Order of two Bloch levels at k = (1, 0) in a centred rectangular lattice with plane group cm

A particle in the infinite continuum has H = −∇² + V, with

V = 0.5 C₁ + 0.2 C₂
C₁ = cos x sin y
C₂ = sin 2y

The coordinates are the phases bᵢ·r of the conventional cell's reciprocal basis, so ∇² = ∂x² + 1.5∂y², with energies in units of ħ²b₁²/2m. Reciprocal vectors G = (h, j) have integer entries with h + j even, and |G|² = h² + 1.5j².

At Bloch vector k = (1, 0), sector A is odd under (x, y) → (−x, y). Sector B is even under (−x, y). Bound their lowest levels, E_A and E_B, and Δ = E_B − E_A.

Bounds and percentage ranges are rounded outwards (lower limits down, upper ones up). Percentages, and bounds on Δ for this V, come from the printed numbers.

Term by term V ≥ −(0.5×1 + 0.2×1) = −0.7, and subdividing the cell proves V ≥ v = −0.608.

Sector A has symmetrized waves of kinetic energy 1, 5.5, 5.5, …, of which eight are needed.

function | kinetic energy t | mean square
f₁ = sin x | 1 | 1/2
f₂ = sin 2x sin y | 5.5 | 1/4
f₃ = sin 2x cos y | 5.5 | 1/4
f₄ = sin x sin 2y | 7 | 1/4
f₅ = sin x cos 2y | 7 | 1/4
f₆ = sin 3x | 9 | 1/2
f₇ = sin 3x cos 2y | 15 | 1/4
f₈ = sin 2x cos 3y | 17.5 | 1/4

C₁f₁ = (1/2) f₂
C₂f₁ = f₄
Vf₁ = 0.25 f₂ + 0.2 f₄
C₁f₂ = (1/4) f₁ − (1/4) f₅ + (1/4) f₆ − (1/4) f₇
C₂f₂ = (1/2) f₃ − (1/2) f₈
Vf₂ = 0.125 f₁ + 0.1 f₃ − 0.125 f₅ + 0.125 f₆ − 0.125 f₇ − 0.1 f₈

So f₁ has energy θ = 1, and squared couplings (after normalization) w₂ = 0.25²/2 = 0.03125 and w₄ = 0.2²/2 = 0.02. Orthogonal to f₁ and f₂, H ≥ t + v ≥ 5.5 − 0.608 = 4.892. So E = 0.9893 is a lower bound if the Schur complement of H − E on f₁ and f₂ is nonnegative. Each other function lowers that by at most the product of its couplings over t + v − E, which leaves 1/2 × [[a, b], [b, c]], with
a = 0.0107 − 0.02/5.4027 ≥ 0.00699
c = 2.25535 − 0.005/3.9027 − 0.0078125/5.4027 − 0.015625/7.4027 − 0.0078125/13.4027 − 0.005/15.9027 ≥ 2.24961
b = 0.125
As a > 0 and ac ≥ b², E_A ≥ 0.9893. From above, f₁ + u f₂ has energy (1 + 0.25 u + 2.75 u²)/(1 + 0.5 u²), and u = −0.055 gives E_A ≤ 0.9931.

Sector B starts at t = 1, 1.5, 1.5, …, of which seven are needed.

function | t | mean square
g₁ = cos x | 1 | 1/2
g₂ = cos y | 1.5 | 1/2
g₃ = sin y | 1.5 | 1/2
g₄ = cos 2x sin y | 5.5 | 1/4
g₅ = cos x cos 2y | 7 | 1/4
g₆ = cos x sin 2y | 7 | 1/4
g₇ = cos 3y | 13.5 | 1/2

C₁g₁ = (1/2) g₃ + (1/2) g₄
C₂g₁ = g₆
Vg₁ = 0.25 g₃ + 0.25 g₄ + 0.2 g₆
C₁g₃ = (1/2) g₁ − (1/2) g₅
C₂g₃ = (1/2) g₂ − (1/2) g₇
Vg₃ = 0.25 g₁ + 0.1 g₂ − 0.25 g₅ − 0.1 g₇

Here θ = 1, and w₃ = 0.25² = 0.0625, w₄ = 0.25²/2 = 0.03125 and w₆ = 0.2²/2 = 0.02. Keeping g₁ and g₃, with E = 0.845 below 1.5 − 0.608:
a = 0.155 − 0.03125/4.047 − 0.02/5.547 ≥ 0.1436
c = 0.655 − 0.01/0.047 − 0.03125/5.547 − 0.01/12.047 ≥ 0.4357
b = 0.25
As a > 0 and ac ≥ b², E_B ≥ 0.845. From above, g₁ + u g₃ has energy (1 + 0.5 u + 1.5 u²)/(1 + u²), and u = −0.41 gives E_B ≤ 0.897.

So far −0.1481 ≤ Δ ≤ −0.0923, which already puts B lower. Now let P project on a sector's n functions of least kinetic energy, listed above or not. Ritz's upper bound ignores the rest. Schur's lower bound keeps the couplings to them, but lowers V to −0.608 among them. Aronszajn's lowers W = V + 0.608 ≥ 0 to WP(PWP)⁻¹PW, and also bounds the second level, which Temple's inequality needs.

sector | n | Ritz (upper) | Schur | Aronszajn | Temple | (upper − best lower)/splitting | time
A | 1 | 1.000 | 0.988 | 0.988 | 0.986 | 11% | 3 ms
A | 3 | 0.9931 | 0.9893 | 0.9893 | 0.9884 | 3.6% | 3 ms
A | 8 | 0.9897216 | 0.9897183 | 0.9897183 | 0.9897095 | 0.0031% | 3 ms
A | 19 | 0.98971847 | 0.98971846 | 0.98971846 | 0.98971845 | 9.5×10⁻⁶% | 4 ms
B | 1 | 1.00 | 0.68 | 0.74 | no bound | 246% | 3 ms
B | 3 | 0.894 | 0.882 | 0.883 | 0.798 | 10% | 4 ms
B | 7 | 0.88410 | 0.88392 | 0.88393 | 0.88056 | 0.16% | 3 ms
B | 16 | 0.88393678 | 0.88393638 | 0.88393638 | 0.88392021 | 0.00038% | 4 ms

Hence −0.10578209 ≤ Δ ≤ −0.10578168, and B is lower. Among all the levels at this k (uncertified), E_A is band 2 and E_B is band 1.

First-order perturbation theory gives Δ = 0, missing the splitting. Second order gives 1 − 0.03125/4.5 − 0.02/6 ≈ 0.98972222 for A, which is provably too high, by 0.0035% to 0.0036% of |Δ|. For B it gives 1 − 0.0625/0.5 − 0.03125/4.5 − 0.02/6 ≈ 0.86472222, which is provably too low, by about 18% of |Δ|.

By Hellmann–Feynman, ⟨C⟩ is a level's slope in that term's amplitude. Every term has mean 0 in f₁ and g₁. The means in the converged states are uncertified, and the last column is proved.

term | mean in state A | in state B | Δ without the term
C₁ | −0.03 | −0.38 | [−0.000001, 0.000001]
C₂ | −0.03 | −0.06 | [−0.104, −0.103]